Is there a complete gap above band 3 of a rectangular lattice with plane group p2mm?

An atom in the infinite continuum has H = −∇² + V with

V = 1.5 cos y + 2.5 cos x cos y.

The coordinates are the phases bᵢ·r of the cell's reciprocal basis, so ∇² = ∂x² + 0.75∂y², with energies in units of ħ²b₁²/2m. Reciprocal vectors G = (h, j) have integer entries, and |G|² = h² + 0.75j². Bound Δ = min E₄(k) − max E₃(k), over the whole Brillouin zone of the primitive cell.

Bounds are rounded outwards (lower ones down, upper ones up), and squared distances are rounded up. Percentages and bounds on Δ come from the printed numbers, unless marked “before rounding” or “by slope”.

Term by term, V ≥ v = −(1.5×1 + 2.5×1) = −4. Treated as separate oscillators (uncertified), the wells give Δ ≈ 0.060.

well at (in units of π) | per primitive cell | V | curvatures κ | quanta √(2κ) | lowest level
(0, 1) | 1 | −4.00 | 2.50, 3.00 | 2.24, 2.45 | −1.66
(1, 0) | 1 | −1.00 | 0.750, 2.50 | 1.22, 2.24 | 0.73

Symmetry and time reversal leave 1/4 of the zone, a quadrilateral with corners Γ = (0, 0), Y = (0, 1/2), X = (1/2, 0) and S = (1/2, 1/2), where |k|² ≤ 7/16. Plane waves up to a cutoff give upper bounds. On the rest H(k) ≥ d(G) = (|G| − |k|max)² − 4. If every d exceeds 0.7, subtracting Σ V|G⟩⟨G|V/(d − 0.7) over them (Schur) gives a lower matrix, whose levels below 0.7 are lower bounds at every k. Where a coarse search puts the edges, the two matrices give:

G² up to | waves | least d | E₃ at X | E₄ at Γ
3 | 11 | (√4 − 0.661)² − 4 ≈ −2.2 | ≤ 0.615, no lower bound | ≤ 0.460, no lower bound
6.75 | 23 | (√7 − 0.661)² − 4 ≈ −0.1 | ≤ 0.240, no lower bound | ≤ 0.316, no lower bound
13 | 51 | (√15.75 − 0.661)² − 4 ≈ 6.9 | [0.1403, 0.1424] | [0.30877, 0.30893]
27 | 95 | (√27.75 − 0.661)² − 4 ≈ 17.2 | [0.141350, 0.141354] | [0.308858, 0.308859]

With 95 waves, the symmetry points and corners show that Δ ≤ 0.309 − 0.141 = 0.168:

k | levels for V = 0 | lower bands, roughly | E₃ | E₄
Γ | 0, 3/4 (×2), 1 (×2) | −1.87, −0.11 | [0.097, 0.098] | [0.308, 0.309]
Y | 3/16 (×2), 19/16 (×4) | −1.87, −0.11 | [0.032, 0.033] | [0.553, 0.554]
X | 1/4 (×2), 1 (×4) | −1.87, −0.27 | [0.141, 0.142] | [0.515, 0.516]
S | 7/16 (×4) | −1.87, −0.25 | [0.129, 0.130] | [0.350, 0.351]

In between, use that H(k) − |k|² is affine in k. Cut the domain into six cells and freeze the three lowest states of each centre. Their top Ritz value is at least E₃ and convex in k, so the corners prove E₃ ≤ 0.210:

corners | top Ritz value there
Γ, Y, (1/4, 1/4) | 0.196, 0.105, 0.112
Γ, (1/4, 0), (1/4, 1/4) | 0.130, 0.141, 0.143
(1/4, 0), X, (1/4, 1/4) | 0.137, 0.194, 0.156
(1/4, 1/4), Y, S | 0.126, 0.075, 0.210
(1/4, 1/4), X, (1/2, 1/4) | 0.151, 0.200, 0.156
(1/4, 1/4), (1/2, 1/4), S | 0.135, 0.162, 0.180

For E₄, cut the domain afresh, and in each cell add to the lower matrix a large multiple of the projector on the centre's three lowest states. That has rank three, so the least eigenvalue μ is still at most E₄. For any point c, μ − |k − c|² is concave in k, so its least value at the corners bounds the whole cell. With rounded entries this gives E₄ ≥ 0.263:

corners | μ there | c | squared distance to c | least difference
Γ, Y, (1/4, 1/4) | 0.263, 0.542, 0.428 | Γ | 0, 0.188, 0.110 | 0.263
Γ, (1/4, 0), (1/8, 1/8) | 0.279, 0.414, 0.364 | Γ | 0, 0.063, 0.028 | 0.279
(1/8, 1/8), (1/4, 0), (1/4, 1/4) | 0.363, 0.414, 0.439 | (1/8, 1/8) | 0, 0.028, 0.028 | 0.363
(1/4, 0), X, (1/4, 1/4) | 0.423, 0.512, 0.417 | (0.25, 0.14) | 0.015, 0.078, 0.010 | 0.407
(1/4, 1/4), Y, S | 0.432, 0.519, 0.300 | (0.47, 0.5) | 0.096, 0.221, 0.001 | 0.298
(1/4, 1/4), X, S | 0.427, 0.507, 0.310 | S | 0.110, 0.188, 0 | 0.310

Conversely, E₃ ≥ 0.141350 at X and E₄ ≤ 0.308859 at Γ, so Δ ≤ 0.167509. The slack is the distance to that, as a share of its size. Now bisect the worst cell repeatedly, each half keeping its parent's bound if that is better. Here the corner values and distances aren't rounded. For comparison, the last column uses only that √(E + 4) has slope at most 1 in k, with at least as many cells.

cells | max E₃ ≤ | min E₄ ≥ | Δ ≥ | slack | time | Δ ≥, by slope
2 + 2 | 0.311 | 0.131 | −0.180 | 207% | 21 ms | −2.674
6 + 6 | 0.210 | 0.263 | 0.053 | 68% | 85 ms | −1.635
24 + 24 | 0.1486 | 0.3086 | 0.1600 | 4.5% | 0.4 s | −0.665
100 + 100 | 0.141366 | 0.308858 | 0.167492 | 0.010% | 1.6 s | −0.179

So 0.167492 ≤ Δ ≤ 0.167509, and the gap is complete. Before rounding, the cutoff's uncertainty in the two levels behind the upper bound makes up 20% of this interval. Discarding the cells whose bounds rule them out puts the maximum within 0.042 of X and the minimum within 0.00049 of Γ, up to symmetry, so the gap is indirect. The oscillator estimate is about 0.36 times the gap.

The same proof at other depths gives:

V scaled by | max E₃ | min E₄ | Δ
0.25 | [0.963, 0.964] | [0.671, 0.672] | [−0.293, −0.291]
0.5 | [0.771, 0.772] | [0.648, 0.649] | [−0.124, −0.122]
0.75 | [0.499, 0.500] | [0.409, 0.410] | [−0.091, −0.089]
1 | [0.141350, 0.141366] | [0.308858, 0.308859] | [0.167492, 0.167509]

The gap opens between 0.75 and 1 times this depth.